Testing whether energies add for a quartic potential in four dimensions

(a) A particle in four dimensions has H = −∇² + V with V = 2r⁴ + r³/4 + 4r² (ħ²/2m = 1). E₀ is its lowest energy. The ground state has no node, so work among radial states. Here ∇²ψ = ψ″ + 3ψ′/r, with weight r³. Let e₁ and e₂ be the corresponding energies with V replaced by V₁ = 2r⁴ and by V₂ = r³/4 + 4r². Prove or refute the claim E₀ ≥ e₁ + e₂.
(b) As in (a), with V = 9r⁴ + r³/4 + 4r², V₁ = 4r² and V₂ = 9r⁴ + r³/4.

Bounds are rounded outwards (lower ones down, upper ones up). Percentages and bounds on e₁ + e₂ come from the rounded numbers as printed.

(a) Adding the two Hamiltonians counts the kinetic energy twice, so the claim is not automatic. For real W(r), integrating ‖ψ′ + Wψ‖² by parts gives H = A†A + U, with A = d/dr + W and U = V + div W − W², where div W = W′ + 3W/r (it is enough to treat ψ that vanish near r = 0). As A†A ≥ 0, H ≥ inf U, and a number lies under U if the difference can be written with no negative term.

For V₁. With W = ar, U = 2r⁴ − a²r² + 4a, and inf U is largest near a = 2.00. For W = 2r,
  div W = 8 and W² = 4r²
  U = 2r⁴ − 4r² + 8
  U − 6 = 2r⁴ − 4r² + 2 = 2(r² − 1)² ≥ 0
so e₁ ≥ 6.

For V₂. With W = ar, U = r³/4 + (4 − a²)r² + 4a, and inf U is largest near a = 2.09. For W = 21r/10,
  div W = 42/5 and W² = 441r²/100
  U = r³/4 − 41r²/100 + 42/5
  U − 329/40 = r³/4 − 41r²/100 + 7/40 = (r − 1)²(r/4 + 1/120) + (49/600)(r − 10/7)² ≥ 0
so e₂ ≥ 329/40 > 8.22.

For V. The state ψ = e^(−a²r²/2) has ⟨rⁿ⁺²⟩/⟨rⁿ⟩ = (n + 4)/(2a²) and ⟨r⟩ = 3√π/(4a), and kinetic energy 2a². So ⟨H⟩ = 2a² + 12/a⁴ + 15√π/(32a³) + 8/a², which has a minimum near a = 1.71, and a = 5/3 gives E₀ ≤ 50/9 + 972/625 + 81√π/800 + 72/25 < 10.18.

So E₀ ≤ 10.18 < 14.22 ≤ e₁ + e₂, and the claim is false. Numerically (uncertified) e₁ ≈ 6.796, e₂ ≈ 8.282 and E₀ ≈ 10.127, so the sum is off by 49% of the zero-point energy.

(b) For V₁. With W = ar, U = (4 − a²)r² + 4a, and inf U is largest near a = 2.00. For W = 2r,
  div W = 8 and W² = 4r²
  U = 8
so e₁ ≥ 8.

For V₂. With W = ar, U = 9r⁴ + r³/4 − a²r² + 4a, and inf U is largest near a = 3.33. For W = 3r,
  div W = 12 and W² = 9r²
  U = 9r⁴ + r³/4 − 9r² + 12
  U − 39/4 = 9r⁴ + r³/4 − 9r² + 9/4 = (r − 2/3)²(9r² + 49r/4 + 29/33) + (27/11)(r − 47/54)² ≥ 0
so e₂ ≥ 39/4 = 9.75.

For V. The state ψ = e^(−a²r²/2) has ⟨rⁿ⁺²⟩/⟨rⁿ⟩ = (n + 4)/(2a²) and ⟨r⟩ = 3√π/(4a), and kinetic energy 2a². So ⟨H⟩ = 2a² + 54/a⁴ + 15√π/(32a³) + 8/a², which has a minimum near a = 2.04, and a = 2 gives E₀ ≤ 8 + 27/8 + 15√π/256 + 2 = 107/8 + 15√π/256 < 13.48.

So E₀ ≤ 13.48 < 17.75 ≤ e₁ + e₂, and the claim is false. Numerically (uncertified) e₁ ≈ 8.000, e₂ ≈ 11.334 and E₀ ≈ 13.382, so the sum is off by 44% of the zero-point energy.